# A lower bound from sets of anticommuting Pauli strings: one C–H σ bond and one lone pair of trans-dichloroethylene

trans-dichloroethylene (C₂H₂Cl₂, SMILES Cl/C=C/Cl, with its heavy atoms numbered from the left). Bond lengths in Å: C2–H5 1.08. We keep 4 electrons in 3 localized RHF/6-31G orbitals, and freeze the other 44. Filled in the mean field: 1 = σ(C2–H5), 2 = p(Cl1). Empty: 3 = σ*(C2–H5). Only the repulsion integrals that round to at least 20 millihartree in size are kept, and the mean field of the others is included in h.

H = Σ h_pq E_pq + ½ Σ (pq|rs) (E_pq E_rs − δ_qr E_ps), where E_pq = a†_p↑ a_q↑ + a†_p↓ a_q↓. It is defined by these rounded integrals, in units of 5 millihartree, with h_pq = h_qp and (pq|rs) = (qp|rs) = (rs|pq). Any others are zero.
h11 = −390, h22 = −301, h33 = −202, h12 = −9, h13 = −11, h23 = −4
(11|11) = 140, (11|22) = 49, (11|33) = 130, (22|22) = 106, (22|33) = 48, (33|33) = 130
(13|13) = 32
(11|23) = 4, (22|13) = 6, (22|23) = −4, (33|23) = 4

Proved bounds are rounded outwards, and the gaps between them come from the printed numbers. Means, estimates and other approximate numbers below are rounded one at a time, so a list of them can miss its exact total in the last digit, and one that shows as zero may just be small. The bounds and gains that are used to compare choices come from unrounded coefficients, so a proof with rounded ones can differ from them. Choices that are combined are tuned again together, so their gains do not simply add.

The aim is to bound the lowest energy E with two up and two down electrons from below, mainly by using which terms of H anticommute.

## Pauli strings

Give each spin orbital a qubit, and write a string as its 3 up qubits, a dot and its 3 down qubits. The Jordan–Wigner mapping turns an occupation into (1 − Z)/2, and a hop a†_p a_q + a†_q a_p into (XZ…ZX + YZ…ZY)/2, running from p to q. With fixed numbers of up and down electrons, exchanging X and Y in a half that has an even number of each, as all of ours do, leaves a string's mean unchanged, and so does exchanging the two halves, in a ground state that is even or odd under reversing all spins. So we may add up the coefficients of such equivalent strings, and later use whichever of them is convenient. Then E is the mean, in that ground state, of
−588 + 157 ZII·III + 151 IZI·III − 25 IIZ·III + 24.5 ZZI·III + 49 ZIZ·III + 35 ZII·ZII + 24.5 ZII·IZI + 65 ZII·IIZ + 24 IZZ·III + 26.5 IZI·IZI + 24 IZI·IIZ + 32.5 IIZ·IIZ − 18 XXI·III − 6 XIX·III − 10 XZX·III − 6 XZX·IZI − 4 ZXX·III − 4 IXX·ZII + 4 IXX·IZI − 4 IXX·IIZ + 32 XZX·XZX

Each string P has P² = 1, so 1 ± P = (1 ± P)²/2 is a square. Bounding every string by itself gives E ≥ −588 − 726 = −1314.

## A trial state

H is small enough to diagonalize numerically, so we use the ground state and its energy to choose a short trial state, allowing up to nine configurations and 36 determinants in all. For an upper bound, mix these configurations, where |220⟩ means a†_1↑ a†_1↓ a†_2↑ a†_2↓ acting on the vacuum, and so on:
φ1 = |220⟩
φ2 = |022⟩
The determinant |220⟩ has the energy −2·390 − 2·301 + 140 + 106 + 4·49 = −940. By the Slater–Condon rules, the lower triangle of ⟨φi|H + 940|φj⟩ is
φ1: 0
φ2: 32, 362
Take ψ = 10 φ1 − φ2. Then ⟨ψ|H + 940|ψ⟩ = −278 and ⟨ψ|ψ⟩ = 101, so E ≤ −940 − 278/101 ≤ −942.75.

## Using the numbers of electrons

A term c P wastes |c| + c ⟨P⟩, which we work out, like the later slacks and sums of squares, from unrounded means. In ψ, the strings with only Z waste about 289.6, and the others waste 81.7. But the numbers of electrons are fixed, so
M↑ = 1 + ZII·III + IZI·III + IIZ·III
is zero. So we can add ½ (M B + B M) for any B, which is the product M B without the pairs of strings that anticommute. Each string in B adds its coefficient to all its products with a single Z, so it can reduce several of them at once. We can also subtract a product (1 ± P)(1 ± P′) of commuting strings, which is a square, and wastes little if one factor nearly vanishes in ψ. We let B have a constant, each single Z and each hop with a nonzero (pq|rr), and allow every product in which P and P′ are single Z, or are ZZ that share a Z. We expect good multiples to cancel the strings whose signs are wrong for ψ, and to leave large ones with the right sign, as the next step will need those. To find the multiples, we don't use ψ, but look ahead, and tune them for a high bound together with sets of anticommuting strings of any size, with a small penalty on the products. We keep those multiples throughout, though others may suit single strings or pairs better. With multiples that were tuned numerically, together with anticommuting sets, adding
M↑ (13.75 − 19.25 ZII·III − 5.25 IZI·III + 24.5 IIZ·III − 35 III·ZII − 6 III·IZI − 18.25 III·IIZ + 6.25 XZX·III)
and subtracting
20.5(1 + IZI·III)(1 + III·IZI) + 2.5(1 − IIZ·III)(1 − III·IIZ) + 11.75(1 + ZIZ·III)(1 + ZII·IIZ)
leaves the constant −609 and these strings.

| string | coefficient | mean in ψ |
| --- | --- | --- |
| ZII·III | 116.5 | −0.98 |
| IZI·III | 112.5 | −1.00 |
| ZIZ·III | 42.5 | −1.00 |
| ZII·IZI | −16.5 | 0.98 |
| IZZ·III | 43.25 | −0.98 |
| IZI·IIZ | −0.25 | −0.98 |
| XXI·III | −18 | 0.00 |
| XIX·III | 0.25 | 0.00 |
| XZX·III | −3.75 | 0.00 |
| XZX·IZI | −6 | 0.00 |
| ZXX·III | −4 | 0.00 |
| IXX·ZII | −4 | 0.00 |
| IXX·IZI | 4 | 0.00 |
| IXX·IIZ | −4 | 0.00 |
| XZX·XZX | 32 | −0.20 |

The products waste about 0.1. Now the strings with only Z waste about 4.0 and the others 69.7, and bounding each by itself gives E ≥ −609 − 407.5 = −1016.5.

## Pairs of anticommuting strings

Two strings anticommute when the number of places at which they have different letters, neither of them I, is odd. If all the strings in A = Σ c P anticommute with each other, their cross terms cancel and A² = Σ c². So for any r ≥ √(Σ c²), r + A ≥ (r + A)²/2r ≥ 0, and the whole set costs r in place of Σ |c|. We take r to be that root, rounded up. A small term x that joins a large term z then adds only about x²/2z. So we expect a string whose mean is small to do best with a partner that is large and already has the right sign. A large string can be divided among several sets, and it is best divided in proportion to the sizes of its partners.

Searching numerically through the 66 inequivalent pairs for the best bound, and then dropping any that add little, gives these.

| set | r | slack in ψ |
| --- | --- | --- |
| 67.5 IZI·III − 18 XXI·III | 69.86 | 2.36 |
| −16.5 ZII·IZI − 3.75 XZX·III | 16.93 | 0.76 |
| 25.25 IZZ·III − 6 XZX·IZI | 25.96 | 1.21 |
| 15 IZI·III − 4 ZXX·III | 15.53 | 0.53 |
| 15 IZI·III − 4 IYY·ZII | 15.53 | 0.53 |
| 15 IZI·III + 4 IYY·IZI | 15.53 | 0.53 |
| 42.5 ZIZ·III − 4 IYY·IIZ | 42.69 | 0.19 |
| 116.5 ZII·III + 27.7 XZX·XZX | 119.75 | 0.07 |
| 18 IZZ·III + 4.3 XZX·XZX | 18.51 | 0.01 |

That leaves, outside any set,
−0.25 IZI·IIZ + 0.25 XIX·III
whose sizes add up to 0.5, with a slack of about 0.75 in ψ.
Hence E ≥ −609 − 69.86 − 16.93 − 25.96 − 15.53 − 15.53 − 15.53 − 42.69 − 119.75 − 18.51 − 0.5 = −949.79.

## Larger sets

The same square shows that the means of anticommuting strings obey the uncertainty relation Σ ⟨P⟩² ≤ 1. The bound above, with its best shares, would be reached if each string had the mean −c/r of its set, or ±1 outside any set. A larger set can help only if those means break the relation. Repeat the numerical search, with sets of any size. Its result includes eight larger sets. The table has the three with the largest r, and for comparison four random sets, cut to their three largest strings. The last column is what each would add alone to the pairs' bound (computed, not proved).

| source | strings | means that reach the bound | their sum of squares | the same sum in ψ | gain |
| --- | --- | --- | --- | --- | --- |
| the search | ZII·III, XXI·III, XZX·XZX | −0.97, 0.26, −0.23 | 1.07 | 1.00 | 2.0 |
| the search | IZI·III, XXI·III, IYY·IIZ | −0.97, 0.26, 0.09 | 1.01 | 1.00 | 0.1 |
| the search | IZZ·III, XXI·III, XZX·IZI | −0.97, 0.26, 0.23 | 1.07 | 0.96 | 0.8 |
| random | ZII·IZI, XXI·III, ZII·IXX | 0.98, 0.26, 0.26 | 1.08 | 0.96 | 0.1 |
| random | ZII·IZI, XZX·IZI, III·XXI | 0.98, 0.23, 0.26 | 1.07 | 0.96 | 0.1 |
| random | ZII·IZI, III·XXI, XZX·XZX | 0.98, 0.26, −0.23 | 1.07 | 1.00 | 0.1 |
| random | XXI·III, IYY·IZI, IZI·XZX | 0.26, −0.26, 0.23 | 0.19 | 0.00 | 0.0 |

In full, that search gives these sets.

| set | r | slack in ψ |
| --- | --- | --- |
| 25.25 IZZ·III − 1.4 XXI·III − 6 XZX·IZI | 26 | 1.25 |
| 19.8 ZIZ·III − 1.1 XXI·III − 4 ZXX·III | 20.23 | 0.43 |
| 2.9 ZIZ·III − 0.2 XXI·III − 0.6 IYY·ZII | 2.97 | 0.07 |
| 19.8 ZIZ·III − 1.1 XXI·III + 4 IYY·IZI | 20.23 | 0.43 |
| 112.5 IZI·III − 6 XXI·III − 4 IYY·IIZ | 112.74 | 0.24 |
| −16.5 ZII·IZI − 0.9 XXI·III − 3.75 XZX·III − 3.4 ZII·IXX | 17.29 | 1.12 |
| 116.5 ZII·III − 6.3 XXI·III + 27.7 XZX·XZX | 119.92 | 0.24 |
| 18 IZZ·III − XXI·III + 4.3 XZX·XZX | 18.54 | 0.04 |

That leaves, outside any set,
−0.25 IZI·IIZ + 0.25 XIX·III
whose sizes add up to 0.5, with a slack of about 0.75 in ψ.
Hence E ≥ −609 − 26 − 20.23 − 2.97 − 20.23 − 112.74 − 17.29 − 119.92 − 18.54 − 0.5 = −947.42.

The earlier tuning of the multiples and sets together, with nothing rounded or dropped, had reached about −946.17 (computed, not proved).

## Result

So −947.42 ≤ E ≤ −942.75 is proved for this Hamiltonian. The window is 4.67 wide (about 23 millihartree). Diagonalizing in floating point gives E ≈ −942.82, which isn't part of the proof.